When does the well e^(−2r) (1 − 3e^(−r))² first bind in the s wave? Pointwise and averaged bounds

Take H = −∇² − g v(r) (ħ = 1, mass ½) in the continuum in three dimensions, with v(r) = e^(−2r) (1 − 3e^(−r))². Bound states with ℓ = 0 appear at g = g₁, g₂, …. Write the radial function at zero energy as f/r, and bound g₁ by iterating from f₀ = 1 − e^(−2r). Compare the start 1 − e^(−3r), and the case of v multiplied by e^(−r).

Bounds are rounded outwards (lower ones down, upper ones up), and Temple's parameter ρ is rounded down. Errors and gaps come from the printed numbers.

Let h = Gf be the bounded solution of −h″ = v f with h(0) = 0. G has a positive kernel and eigenvalues 1/gⱼ, so g₁ lies between the extremes of f/Gf for any positive f (Collatz–Wielandt). Put fₙ₊₁ = Gfₙ.

v f₀ = e^(−2r) − 6e^(−3r) + 8e^(−4r) + 6e^(−5r) − 9e^(−6r)
f₁ = 11/150 − e^(−2r)/4 + 2e^(−3r)/3 − e^(−4r)/2 − 6e^(−5r)/25 + e^(−6r)/4
f₀/f₁ has an interior minimum just above 9.5 at r ≈ 0.11, and has an interior maximum just below 14.3 at r ≈ 1.4.
v f₁ = 11e^(−2r)/150 − 11e^(−3r)/25 + 41e^(−4r)/100 + 13e^(−5r)/6 − 27e^(−6r)/4 + 219e^(−7r)/25 − 281e^(−8r)/100 − 183e^(−9r)/50 + 9e^(−10r)/4
f₂ = 54361/8467200 − 11e^(−2r)/600 + 11e^(−3r)/225 − 41e^(−4r)/1600 − 13e^(−5r)/150 + 3e^(−6r)/16 − 219e^(−7r)/1225 + 281e^(−8r)/6400 + 61e^(−9r)/1350 − 9e^(−10r)/400
f₁/f₂ has its minimum, from the slopes, (1/5)/(13/672) = 672/65 ≈ 10.338 at r = 0, and has its maximum (11/150)/(54361/8467200) = 620928/54361 ≈ 11.422 at r = ∞. Indeed f₁ − (672/65)f₂ = (1 − z)³(5699 + 17097z − 15324z² + 40484z³ − 8007z⁴ + 376467z⁵ − 188944z⁶ − 190512z⁷)/819000 ≥ 0, with z = e^(−r). Then f₃ and f₄ are found in the same way, but not written out.

G is symmetric, so aᵢ₊ⱼ = ∫₀^∞ v fᵢ fⱼ dr depends only on i + j, and each aₖ/aₖ₊₁ is a Rayleigh quotient above g₁.
a₀ = 1/2 − 2 + 7/4 + 12/5 − 17/6 − 6/7 + 9/8 = 71/840 ≈ 0.08452381
a₁ = 1201/154000 ≈ 0.007798701, a₀/a₁ = 39050/3603 ≈ 10.83819
a₂ = 126097/172972800 ≈ 0.0007289990, a₁/a₂ = 6744816/630485 ≈ 10.69782
a₃ ≈ 0.00006831448, a₂/a₃ ≈ 10.67122
a₄ ≈ 6.404924×10⁻⁶, a₃/a₄ ≈ 10.66593

Temple's inequality needs a number ρ ≤ g₂. Here Tr G = ∫ r v dr = 7/48 ≈ 0.14583, so g₁ ≤ a₁/a₂ ≤ 10.7 gives g₂ ≥ 1/(7/48 − 1/10.7) ≥ 19. With ρ = 19, g₁ ≥ (ρaₖ₊₁ − aₖ)/(ρaₖ₊₂ − aₖ₊₁) if the numerator is positive, and k = 0 gives about 0.0636515/0.00605228. The row for fₙ gives the extremes of fₙ₋₁/fₙ, and then Temple's lower and Rayleigh's upper bound from the unrounded moments up to a₂ₙ, each pair with its relative gap.

iterate | least ratio | greatest | gap/g₁ | Temple | Rayleigh | gap/g₁
f₁ | 9.5 | 14.3 | 45% | 10.51 | 10.698 | 1.8%
f₂ | 10.33 | 11.43 | 10% | 10.6591 | 10.6660 | 0.065%
f₃ | 10.585 | 10.82 | 2.2% | 10.66436 | 10.664646 | 0.0027%
f₄ | 10.647 | 10.695 | 0.45% | 10.6645803 | 10.6645919 | 0.00011%

A validated node count gives 10.66458952 < g₁ < 10.66458954, and g₂ ≈ 52.17. Measured from the middle of that interval, the last step divided the least ratio's error by 4.5 and Rayleigh's by 24. Knowing g₂ ≥ 52.1 would raise Temple's bound at f₂ to 10.664568, and cut its error from 0.051% to 0.00020%.

Starting instead from f₀ = 1 − e^(−3r):
v f₀ = e^(−2r) − 6e^(−3r) + 9e^(−4r) − e^(−5r) + 6e^(−6r) − 9e^(−7r)
f₁ = 1741/19600 − e^(−2r)/4 + 2e^(−3r)/3 − 9e^(−4r)/16 + e^(−5r)/25 − e^(−6r)/6 + 9e^(−7r)/49
f₀/f₁ has an interior minimum just above 10.2 at r ≈ 0.19, and has an interior maximum just below 12.3 at r ≈ 1.1. Then f₂ is found in the same way, but not written out.
a₀ = 1/2 − 2 + 9/4 − 2/5 + 2 − 18/7 + 1/8 − 2/3 + 9/10 = 23/168 ≈ 0.1369048
a₁ ≈ 0.012803997, a₀/a₁ ≈ 10.69235
a₂ ≈ 0.0012000967, a₁/a₂ ≈ 10.66914
So a₁/a₂ gives g₁ ≤ 10.6692, an error of 0.043% instead of 0.31%, and f₁/f₂ lies between 10.567 and 10.91, a gap of 3.2% instead of 10%.

For v multiplied by e^(−r), from f₀ = 1 − e^(−2r):
v f₀ = e^(−3r) − 6e^(−4r) + 8e^(−5r) + 6e^(−6r) − 9e^(−7r)
f₁ = 3449/88200 − e^(−3r)/9 + 3e^(−4r)/8 − 8e^(−5r)/25 − e^(−6r)/6 + 9e^(−7r)/49
f₀/f₁ has an interior minimum just above 13 at r ≈ 0.077, and has its maximum 1/(3449/88200) = 88200/3449 ≈ 25.573 at r = ∞. Then f₂ is found in the same way, but not written out.
a₀ = 1/3 − 3/2 + 7/5 + 2 − 17/7 − 3/4 + 1 = 23/420 ≈ 0.05476190
a₁ ≈ 0.003579400, a₀/a₁ ≈ 15.29919
a₂ ≈ 0.0002380730, a₁/a₂ ≈ 15.03488
a₃ ≈ 0.00001587384, a₂/a₃ ≈ 14.99782
a₄ ≈ 1.058843×10⁻⁶, a₃/a₄ ≈ 14.99168
Tr G = 173/1800 ≈ 0.096111 and g₁ ≤ a₁/a₂ ≤ 15.04 allow ρ = 33.7. Temple's quotient at f₂ is about 0.000296875/0.0000198092, so the moments give 14.9867 ≤ g₁ ≤ 14.9917, while f₁/f₂ lies between 14.47 and 15.81. These gaps are 0.033% and 8.9% of the node count's g₁ ≈ 14.99.